Building the Kantorovich potential of six electrons on 12 sites of a simple cubic lattice

A finite lattice model has six electrons, at most one per site. The sites are A (0,1,0), B (1,1,0), C (0,0,1), D (1,0,1), E (2,0,1), F (0,1,1), G (1,1,1), H (2,1,1), J (0,2,1), K (1,2,1), L (2,2,1), M (0,1,2). The Coulomb pair energy 60/r is rounded to w = 60, 42, 35, 30, 27, 24, 21 at squared distances r² = 1, 2, 3, 4, 5, 6, 8. The mean occupations are ρ = A 0.5, B 0.4, C 0.6, D 0.7, E 0.2, F 0.4, G 0.7, H 0.3, J 0.5, K 0.9, L 0.5, M 0.3. A plan is a mixture of configurations (lists of occupied sites) with these means, and V is the least mean repulsion of any plan. No quantum state with these occupations has less.

The pair energies are
   B  C  D  E  F  G  H  J  K  L  M
A 60 42 35 24 60 42 27 42 35 24 30
B    35 42 35 42 60 42 35 42 35 27
C       60 30 60 42 27 30 27 21 42
D          60 42 60 42 27 30 27 35
E             27 42 60 21 27 30 24
F                60 30 60 42 27 60
G                   60 42 60 42 42
H                      27 42 60 27
J                         60 30 42
K                            60 35
L                               24

Given any potential u on the sites, call a configuration's repulsion minus its sum of u its net energy. If c is the lowest of the 924 net energies, averaging gives V ≥ c + Σ u_i ρ_i. Start from u = 0. The lowest configuration is ACEJLM, so V ≥ c = 42 + 24 + 42 + 24 + 30 + 30 + 30 + 21 + 42 + 21 + 30 + 24 + 30 + 42 + 24 = 456.

If every lowest configuration has at most k electrons in a set S, but ρ(S) > k, raising u on S by δ gains δ(ρ(S) − k), until a fuller configuration ties. Each step scans many sets for an S with a large gain. It lists the configurations that are lowest, then one that ties with them soonest and its present net energy.
1. S = CDFGJK has ρ = 3.8 but gets 2 from ACEJLM. CDEJKL has 4 there, at 540, so δ = 84/2 = 42. Now u = (0, 0, 42, 42, 0, 42, 42, 0, 42, 42, 0, 0), c = 372, V ≥ 531.6.
2. S = BDFGK has ρ = 3.1 but gets at most 2 from ACEJLM, CDEJKL. BCDEJK has 3 there, at 561 − 42 − 42 − 42 − 42 = 393, so δ = 21. Now u = (0, 21, 42, 63, 0, 63, 63, 0, 42, 63, 0, 0), c = 330, V ≥ 554.7.
3. S = AFGM has ρ = 1.9 but gets at most 1 from BCDEJK, BCDJKL, CDEFJK, CDEJKL, CDFJKL. ACEGKM has 3 there, at 544 − 42 − 63 − 63 = 376, so δ = 46/2 = 23. Now u = (23, 21, 42, 63, 0, 86, 86, 0, 42, 63, 0, 23), c = 307, V ≥ 575.4.
4. S = BGH has ρ = 1.4 but gets at most 1 from ACEGKM, ADGJLM, CDEFJK, CDFJKL. BDFHKM has 2 there, at 580 − 21 − 63 − 86 − 63 − 23 = 324, so δ = 17. Now u = (23, 38, 42, 63, 0, 86, 103, 17, 42, 63, 0, 23), c = 290, V ≥ 582.2.
5. S = GHKL has ρ = 2.4 but gets 2 from ACEGKM, ADGJLM, BDFHKM. CDFGKL has 3 there, at 660 − 42 − 63 − 86 − 103 − 63 = 303, so δ = 13. Now u = (23, 38, 42, 63, 0, 86, 116, 30, 42, 76, 13, 23), c = 264, V ≥ 587.4.
6. S = ABCHJKL has ρ = 3.7 but gets 3 from ACEGKM, ADGJLM, BDFHKM, CDFGKL, CEFGKL. CDGJKL has 4 there, at 618 − 42 − 63 − 116 − 42 − 76 − 13 = 266, so δ = 2. Now u = (25, 40, 44, 63, 0, 86, 116, 32, 44, 78, 15, 23), c = 258, V ≥ 588.8.
7. S = ABKL has ρ = 2.3 but gets 2 from ACEGKM, ADGJLM, BDFHKM, CDFGKL, CDGJKL, CEFGKL. ADGKLM has 3 there, at 581 − 25 − 63 − 116 − 78 − 15 − 23 = 261, so δ = 3. Now u = (28, 43, 44, 63, 0, 86, 116, 32, 44, 81, 18, 23), c = 252, V ≥ 589.7.
8. S = BG has ρ = 1.1 but gets 1 from ACEGKM, ADGJLM, ADGKLM, BDFHKM, CDFGKL, CDGJKL, CEFGKL. BCDGJL has 2 there, at 588 − 43 − 44 − 63 − 116 − 44 − 18 = 260, so δ = 8. Now u = (28, 51, 44, 63, 0, 86, 124, 32, 44, 81, 18, 23), c = 244, V ≥ 590.5.
9. S = ABCHKL has ρ = 3.2 but gets at most 3 from ACEGKM, ADGJLM, ADGKLM, BCDGJL, BCEGJK, BDFHKM, CDFGKL, CDGJKL, CEFGKL. ACGHKM has 4 there, at 580 − 28 − 44 − 124 − 32 − 81 − 23 = 248, so δ = 4. Now u = (32, 55, 48, 63, 0, 86, 124, 36, 44, 85, 22, 23), c = 232, V ≥ 591.3.
10. S = AFJ has ρ = 1.4 but gets 1 from ACEGKM, ACGHKM, ADGKLM, BCDFHK, BCDGJL, BCEGJK, BDFHKM, CDFGKL, CDGJKL, CEFGKL. ACDGJL has 2 there, at 566 − 32 − 48 − 63 − 124 − 44 − 22 = 233, so δ = 1. Now u = (33, 55, 48, 63, 0, 87, 124, 36, 45, 85, 22, 23), c = 231, V ≥ 591.7.
11. S = ABHJKL has ρ = 3.1 but gets at most 3 from ACDGJL, ACEGJK, ACEGKM, ACGHKM, ADGKLM, BCDFHK, BCDGJL, BCEGJK, BDFHKM, CDFGKL, CDGJKL, CEFGKL. ACGHJK has 4 there, at 605 − 33 − 48 − 124 − 36 − 45 − 85 = 234, so δ = 3. Now u = (36, 58, 48, 63, 0, 87, 124, 39, 48, 88, 25, 23), c = 222, V ≥ 592.
12. S = FG has ρ = 1.1 but gets 1 from ACDGJL, ACEGJK, ACGHJK, ACGHKM, ADGKLM, BCDFHK, BCDGJL, BCEGJK, BDFHJK, BDFHKM, CDGJKL. ADFGKL has 2 there, at 646 − 36 − 63 − 87 − 124 − 88 − 25 = 223, so δ = 1. Now u = (36, 58, 48, 63, 0, 88, 125, 39, 48, 88, 25, 23), c = 221, V ≥ 592.1.
13. S = ABCFJKLM has ρ = 4.1 but gets 4 from ACDGJL, ACEGJK, ACGHJK, ACGHKM, ADFGKL, ADGKLM, BCDFHK, BCDGJL, BCEGJK, BDFHJK, BDFHKM, CDGJKL. BCDFKL has 5 there, at 592 − 58 − 48 − 63 − 88 − 88 − 25 = 222, so δ = 1. Now u = (37, 59, 49, 63, 0, 89, 125, 39, 49, 89, 26, 24), c = 217, V ≥ 592.2.

The lowest configurations can now be mixed into ρ, and such a plan attains the bound:
probability | configuration | repulsion | sum of u
0.2 | ACEGJK | 566 | 349
0.1 | ACGHKM | 580 | 363
0.1 | ADFGKL | 646 | 429
0.1 | ADGKLM | 581 | 364
0.1 | BCDFKL | 592 | 375
0.1 | BCDGJL | 588 | 371
0.1 | BDFHJK | 605 | 388
0.1 | BDFHKM | 580 | 363
0.1 | CDGJKL | 618 | 401
Hence V = 0.2·566 + 0.1·580 + 0.1·646 + 0.1·581 + 0.1·592 + 0.1·588 + 0.1·605 + 0.1·580 + 0.1·618 = 592.2, which is 84.55 below the mean field, Σ_{i<j} w_ij ρ_i ρ_j = 676.75. Relative to that 84.55, the gap was 161% initially, 20% after step 3, 3.0% after step 7, 0.59% after step 10 and 0.12% after step 12.

A state with this density exceeds V by its mean net energy above c. The next configurations are ACDGKL (1 above), ACEGJL (1 above), ACGKLM (1 above), BCDGJK (1 above), BCFGKL (1 above) and CDFGKL (2 above), which ties with one other. So any state with this density, quantum or classical, whose repulsion is at most 592.3 has at least 90% of its probability on the 14 lowest ones.